The vertical singlet–triplet gap of hypoxanthine, by partitioning

Hypoxanthine, C₅H₄N₄O, has the SMILES O=c1[nH]cnc2[nH]cnc12, whose order numbers its heavy atoms. It is held planar, with these (y, z) in Å: O1 (2.23, −1.77), C2 (1.15, −1.22), N3 (−0.06, −2.01), C4 (−1.34, −1.53), N5 (−1.66, −0.27), C6 (−0.56, 0.54), N7 (−0.56, 1.91), C8 (0.76, 2.31), N9 (1.60, 1.30), C10 (0.79, 0.18). Hydrogens lie on the outer bisectors, with N–H = 1.01 Å and C–H = 1.09 Å. Ĥ is the Coulomb Hamiltonian of 8 of its 12 valence π electrons (62 electrons in all are frozen) in 8 orbitals: π₃² π₄² π₅² π₆² of Hartree–Fock (RHF) in 6-31G, and the 4 virtual π combinations closest to the STO-3G space. Its rounded integrals define a finite-basis problem, not the continuum one. Energies are in mEh, with totals counted from E(RHF) = −484.106 Eh. The Fock levels are π₃ −535 (28% on O1), π₄ −438 (29% on N3), π₅ −419 (39% on N7), π₆ −322 (22% on C10), π₇ 163 (37% on C4), π₈ 194 (35% on C2), π₉ 267 (33% on C8) and π₁₀ 396 (27% on C10). Percentages are uncertified weights of orbitals on atoms and, below, of vectors in excitations i → a of the RHF determinant (only the largest are listed). The active orbitals are then relaxed to minimize the mean energy of the two states below (CASSCF), and keep their names.

Bound G = E(triplet) − E(singlet) between the lowest states of each spin in these orbitals (labels in Cs), from growing sets of perturbatively selected configurations. Bounds are rounded outwards. Widths are taken from the printed bounds; other table entries, intermediate steps and diagnostics use unrounded values.

As an exception, the bounds on G come from the printed bounds on the two energies. The Ritz bound U is rounded up.

Each set starts from the heaviest configuration in its spin's lowest state, as found by an untimed diagonalization. The kept configurations give a Ritz bound U, with residual r. Replacing Ĥ's block among the others by anything smaller gives a lower bound, as a small Schur complement. Two choices are a flat floor q, and a scaled diagonal U + κ(D − U), with D each configuration's mean energy. The best q and κ are found from that whole block, and proved by Cholesky factorizations. For small r, the scaled bound is usually about U − e₂/κ, where e₂ = Σr²/(D − U) is the second-order correction.

The singlet (1764 ¹A′ states) starts from RHF's occupations. Its largest second-order terms are 3.90 (π₆² → π₈²), 3.59 (π₃² → π₈²) and 3.50 (π₆² → π₇²). With a residual norm of 255.89 and q = 148, the flat bound is 75.17 − √(72.83² + 255.89²) ≈ −190.9.
kept | ms | U | ‖r‖ | q | flat bound | e₂ | κ | scaled bound | state that limits κ
1 | 1700 | 2.4 | 256 | 148 | −190.9 | 72.3 | 0.30 | −150.3 | 32% π₆ → π₇
6 | 1800 | −9.1 | 242 | 167 | −180.5 | 60.8 | 0.34 | −138.1 | 11% π₅ → π₇
29 | 1600 | −38.7 | 189 | 184 | −152.9 | 33.9 | 0.40 | −112.6 | 14% π₅ → π₇
107 | 1800 | −69.4 | 95.6 | 276 | −102.0 | 5.89 | 0.49 | −83.0 | 2.3% π₃ π₅ π₆² → π₇² π₈ π₉
312 | 1700 | −73.9 | 65.3 | 451 | −83.8 | 2.45 | 0.55 | −78.9 | 3.4% π₃ π₄² → π₇² π₉
794 | 3800 | −76.23 | 29.2 | 586 | −77.68 | 0.438 | 0.65 | −76.95 | 5.4% π₃ π₄² → π₈² π₉
With 312 kept, the scaled bound is 2.2 under the uncertified −76.715, and the flat one 7.1. Plain U − e₂ is no bound: with 1 kept it gives −69.9, above that −76.715.

The triplet (2352 ³A′ states) starts from π₆ → π₇. Left outside is a state that is 46% π₆ → π₈, too low for a useful κ. With a residual norm of 248.32 and q = 135, the flat bound is 156.44 − √(21.44² + 248.32²) ≈ −92.9.
kept | ms | U | ‖r‖ | q | flat bound | e₂ | κ | scaled bound | state that limits κ
1 | 2200 | 177.9 | 248 | 135 | −92.9 | – | – | – | 46% π₆ → π₈
8 | 2300 | 160.7 | 236 | 154 | −81.7 | – | – | – | 31% π₆ → π₉
33 | 4900 | 130.0 | 203 | 162 | −67.8 | 46.4 | 0.12 | −31.8 | 37% π₆ → π₉
131 | 5400 | 100.3 | 149 | 213 | −23.5 | 20.7 | 0.36 | 44.3 | 63% π₅ → π₇
403 | 4100 | 82.9 | 94.1 | 564 | 60.5 | 6.12 | 0.51 | 68.9 | 2.3% π₃ π₄ π₅ π₆ → π₇² π₈ π₉
1060 | 8100 | 76.9 | 50.3 | 690 | 72.1 | 1.48 | 0.64 | 74.3 | 2.9% π₃ π₄² π₅ → π₇² π₈ π₉
With 403 kept, the scaled bound is 6.3 under the uncertified 75.168, and the flat one 15. Plain U − e₂ is no bound: with 33 kept it gives 83.6, above that 75.168. Ignoring the signs outside the kept 403, as Gershgorin's discs do, would cut κ from 0.51 to −1.47.

Row by row, with the better lower bound, G lies in [−95.3, 328.2], [−72.6, 298.8], [6.9, 242.6], [113.7, 183.3], [142.8, 161.8] and [150.53, 153.85]. The last is [4.096, 4.187] eV, with a width of 2.2% of the uncertified |G| = 151.9 mEh. In this space the singlet is lower, as row 3 is the first to show.